An octomino in the magnetic field B = 2.5

■ ■ · ·
■ ■ ■ ■
■ ■ · ·

These unit squares have the origin at the picture's lower left corner. Bound the lowest eigenvalue λ₁ of the continuum (−i∇ − A)², with curl A = B and hard walls.

Bounds, including that on |A|, are rounded outwards (lower ones down, upper ones up). Percentages come from the printed bounds.

The flux is 2.5×8/2π = 3.18 quanta. Take A = B(−0.6y + 0.9, 0.4x − 0.6).

hull corner | A/B | squared
(0, 3) | (−0.9, −0.6) | 1.17
(0, 0) | (0.9, −0.6) | 1.17
(2, 0) | (0.9, 0.2) | 0.85
(4, 1) | (0.3, 1) | 1.09
(4, 2) | (−0.3, 1) | 1.09
(2, 3) | (−0.9, 0.2) | 0.85

So |A| ≤ 1.09B, and by the triangle inequality no √λₙ moves faster than 1.09 per unit of B. If the bound so carried for level n exceeds Ritz value n − 1, Lehmann–Goerisch restores tight lower bounds below n. Each step thus spends at least one level. At B = 0, where Lehmann–Goerisch starts the chain from Liu's bound on a higher level, 3.2752 ≤ λ₁ ≤ 3.2755. Each row carries one bound to the next field, checks it against the Ritz value below it, and encloses λ₁ there.

at the old B | new B | carried bound | Ritz | λ₁
λ₂₄ ≥ 48.79 | 0.02 | (√48.79 − 0.0218)² ≥ 48.48 | λ₂₃ ≤ 46.89 | 3.275 to 3.276
λ₂₃ ≥ 45.96 | 0.06 | (√45.96 − 0.0436)² ≥ 45.37 | λ₂₂ ≤ 43.75 | 3.275 to 3.276
λ₂₁ ≥ 42.76 | 0.08 | (√42.76 − 0.0218)² ≥ 42.47 | λ₂₀ ≤ 41.97 | 3.275 to 3.277
λ₁₉ ≥ 41.02 | 0.24 | (√41.02 − 0.1744)² ≥ 38.81 | λ₁₈ ≤ 37.99 | 3.280 to 3.282
λ₁₇ ≥ 36.98 | 0.26 | (√36.98 − 0.0218)² ≥ 36.71 | λ₁₆ ≤ 36.33 | 3.281 to 3.282
λ₁₆ ≥ 35.78 | 0.5 | (√35.78 − 0.2616)² ≥ 32.71 | λ₁₅ ≤ 32.21 | 3.299 to 3.300
λ₁₅ ≥ 32.04 | 0.6 | (√32.04 − 0.109)² ≥ 30.81 | λ₁₄ ≤ 30.23 | 3.309 to 3.311
λ₁₄ ≥ 29.95 | 0.76 | (√29.95 − 0.1744)² ≥ 28.07 | λ₁₃ ≤ 27.72 | 3.330 to 3.331
λ₁₃ ≥ 27.60 | 0.82 | (√27.60 − 0.0654)² ≥ 26.91 | λ₁₂ ≤ 26.63 | 3.339 to 3.340
λ₁₂ ≥ 26.41 | 0.9 | (√26.41 − 0.0872)² ≥ 25.52 | λ₁₁ ≤ 25.15 | 3.352 to 3.354
λ₁₁ ≥ 24.95 | 1.14 | (√24.95 − 0.2616)² ≥ 22.40 | λ₁₀ ≤ 22.14 | 3.399 to 3.400
λ₁₀ ≥ 22.04 | 1.2 | (√22.04 − 0.0654)² ≥ 21.43 | λ₉ ≤ 21.28 | 3.412 to 3.413
λ₉ ≥ 21.15 | 1.5 | (√21.15 − 0.327)² ≥ 18.24 | λ₈ ≤ 18.07 | 3.489 to 3.490
λ₈ ≥ 18.01 | 1.74 | (√18.01 − 0.2616)² ≥ 15.85 | λ₇ ≤ 15.78 | 3.562 to 3.563
λ₇ ≥ 15.73 | 1.78 | (√15.73 − 0.0436)² ≥ 15.38 | λ₆ ≤ 15.18 | 3.575 to 3.576
λ₆ ≥ 15.08 | 2.1 | (√15.08 − 0.3488)² ≥ 12.49 | λ₅ ≤ 12.29 | 3.690 to 3.692
λ₅ ≥ 12.25 | 2.2 | (√12.25 − 0.109)² ≥ 11.49 | λ₄ ≤ 11.36 | 3.730 to 3.731
λ₄ ≥ 11.32 | 2.42 | (√11.32 − 0.2398)² ≥ 9.763 | λ₃ ≤ 9.618 | 3.823 to 3.825
λ₃ ≥ 9.557 | 2.5 | (√9.557 − 0.0872)² ≥ 9.025 | λ₂ ≤ 6.307 | 3.85948 to 3.85992

After 19 steps with 946 quintic functions (9.9 s), 3.85948 ≤ λ₁ ≤ 3.85992, a width of 0.075% of the magnetic shift, which is about 3.85992 − 3.2752 = 0.58472. Also 6.305 ≤ λ₂ ≤ 6.307. The Landau bound λ₁ ≥ B reaches 65% of λ₁, and the diamagnetic bound, which is the field-free 3.2752, reaches 85%. Uncertified, the field-free state has the position covariance C ≈ [0.162, 0; 0, 0.272], so its shift B² det C/tr C ≈ 0.635 in the best linear gauge is 1.09 times the true one.